Stretching zero-point energy of methacryloyl fluoride

Consider the 5 bonds to hydrogen of methacryloyl fluoride (SMILES C=C(C)C(=O)F), with the dihedral O–C–C–C(also bonded to H and H) near 180°, leaving out all other motion: 1 is C–H (1.091 Å, a = 1.9 Å⁻¹); 2 is C–H (1.093 Å, a = 1.91 Å⁻¹); 3 and 4 are C–H (1.102 Å, a = 1.94 Å⁻¹); 5 is C–H (1.099 Å, a = 1.93 Å⁻¹). With Δrᵢ a bond's extension and aᵢ its Morse parameter, let xᵢ = aᵢΔrᵢ ∈ ℝ, pᵢ = −i∂/∂xᵢ and yᵢ = 1 − exp(−xᵢ). Wilson's kinetic matrix and B3LYP/def2-SVP force constants, rounded and without couplings under 0.4%, give symmetric matrices g and f. In cm⁻¹, H = p·gp + y·fy, with

p·gp = 65.5p₁² + 66.1p₂² + 68.2(p₃² + p₄²) + 67.5p₅² − 4.7p₁p₂ − 3p₃p₄ − 3.4(p₃p₅ + p₄p₅),
y·fy = 39900y₁² + 38800y₂² + 35300(y₃² + y₄²) + 36400y₅² + 460y₃y₄.

Bound its lowest eigenvalue E. All claims are about this model, not about experiment.

Bounds, including any figure marked "at least", are rounded outwards (lower ones down, upper ones up); within lower bounds, ε and d·η/2 are rounded up, and the bonds' energies down, while the full N is shrunk slightly. The percentages below come from the printed numbers.

Uncoupled, each bond would be a Morse oscillator with energy √(gᵢᵢfᵢᵢ) − gᵢᵢ/4, in all 1600.242 + 1584.937 + 2·1534.549 + 1550.607 = 7804.884. Since |2gᵢⱼpᵢpⱼ| ≤ ε(gᵢᵢpᵢ² + gⱼⱼpⱼ²) for ε = |gᵢⱼ|/√(gᵢᵢgⱼⱼ), and likewise for f, paying for the cross terms leaves the shares (0.964, 0.964, 0.952, 0.952, 0.948) of the gᵢᵢ and (1, 1, 0.993, 0.993, 1) of the fᵢᵢ. So E ≥ 1571.46 + 1556.44 + 2·1492.36 + 1510.18 = 7622.8, and with one quantum in bond 3 the next level is at least 10510.14.

Completing a square with any vector field F(x) gives p·gp ≥ div F − F·g⁻¹F. Take F = N(y − η) for a matrix N with diagonal d, so that div F = Σdᵢ(1 − yᵢ), and put η = f⁻¹d/2. What remains is a quadratic form, and

E ≥ tr N − d·η/2 whenever f − Nᵀg⁻¹N ⪰ 0.

For N = diag(1587.6, 1572.4, 1519.5, 1519.5, 1527.8) that matrix has the pivots 1370, 4.47, 1410, 1200, 3.49, and E ≥ 7726.8 − 80.25. The choice N = √(gf) makes the matrix vanish. Its trace is half the sum of the harmonic frequencies 3044.1, 3126.9, 3158.1, 3168.8, 3277.0, which before their rounding is at least 7887.4317. It has d = (1616.36, 1601.20, 1551.32, 1551.32, 1567.23) and η = (0.0203, 0.0206, 0.0218, 0.0218, 0.0215), whose unrounded values give d·η/2 ≤ 83.6261. A rounded version that passes the test exactly is N = [1616.36, −28.34, 0, 0, 0; −29.14, 1601.2, 0, 0, 0; 0, 0, 1551.31, −12.14, −19.92; 0, 0, −12.14, 1551.31, −19.92; 0, 0, −19.44, −19.44, 1567.23], which gives 7803.784.

From above, take the product of exp(−bᵢ(1 − mᵢ)xᵢ + bᵢyᵢ), with b = (24.68, 24.23, 22.75, 22.75, 23.22) and means ⟨y⟩ = m = (0.0203, 0.0206, 0.0218, 0.0218, 0.0215). Its energy is 3860.72 (kinetic) + 3860.88 (variances) + 83.50 (m·fm). Ritz's method multiplies it by polynomials in y. Each distance below is to the best opposite bound, 7803.815135 or 7803.815136, relative to the anharmonic correction 83.6261.

method | bound | distance | time
N diagonal | ≥ 7646.55 | 188% | 20 ms
N on bonds that meet (13 entries) | ≥ 7803.8056 | 0.011% | 30 ms
N full (25 entries) | ≥ 7803.8056 | 0.011% | 7 ms
degree 0 (1 function) | ≤ 7805.2 | 1.7% | 30 ms
degree 2 (21 functions) | ≤ 7803.835 | 0.024% | 30 ms
degree 4 (126 functions) | ≤ 7803.815162 | 3.2×10⁻⁵% | 40 ms
degree 6 (462 functions) | ≤ 7803.815136 | 1.2×10⁻⁶% | 50 ms

Temple's inequality, with the variance 0.001631 at degree 6 and the next level's bound 10510.14, gives E ≥ 7803.815135. That beats the full N. So 7803.815135 ≤ E ≤ 7803.815136 for methacryloyl fluoride, and the uncoupled value is too high by at least 1.0.

Forcing some entries of N to zero, and maximizing its trace again, shows what the 5 kinds of pair with the largest |NᵢⱼNⱼᵢ| are worth; the loss is the fall in the lower bound. Couplings are relative to the geometric mean of the diagonal, and the correlation of the y's is the Ritz state's.

pairs | bonds | in g | in f | correlation | loss
(1,2) | C–H, C–H | −0.036 | 0 | −0.018 | 56
(3,5) (4,5) | C–H, C–H | −0.025 | 0 | −0.012 | 54
(3,4) | C–H, C–H | −0.022 | 0.007 | −0.014 | 24
(1,3) (1,4) | C–H, C–H | 0 | 0 | −1×10⁻¹¹ | <0.3
(1,5) | C–H, C–H | 0 | 0 | 0.000 | <0.3

For other masses, recalculate the full N, and the Ritz value at degree 6 with b and m adapted to the new g. A deuteron on bond 1 makes g₁₁ = 35.33 and 7381.735 ≤ E ≤ 7381.746. A deuteron on bond 2 makes g₂₂ = 35.61 and 7385.120 ≤ E ≤ 7385.132. A deuteron on bond 3 makes g₃₃ = 36.75 and 7398.725 ≤ E ≤ 7398.737. A deuteron on bond 5 makes g₅₅ = 36.37 and 7394.418 ≤ E ≤ 7394.429. In this model deuterium therefore prefers bond 1 (C–H), by at least 3.3 cm⁻¹.

Gaps and ratios use the printed bounds unless stated. Intermediate decimals and uncertified values are each rounded from full precision. The final lower bound is from Temple's inequality. The rounded N that is printed proves less.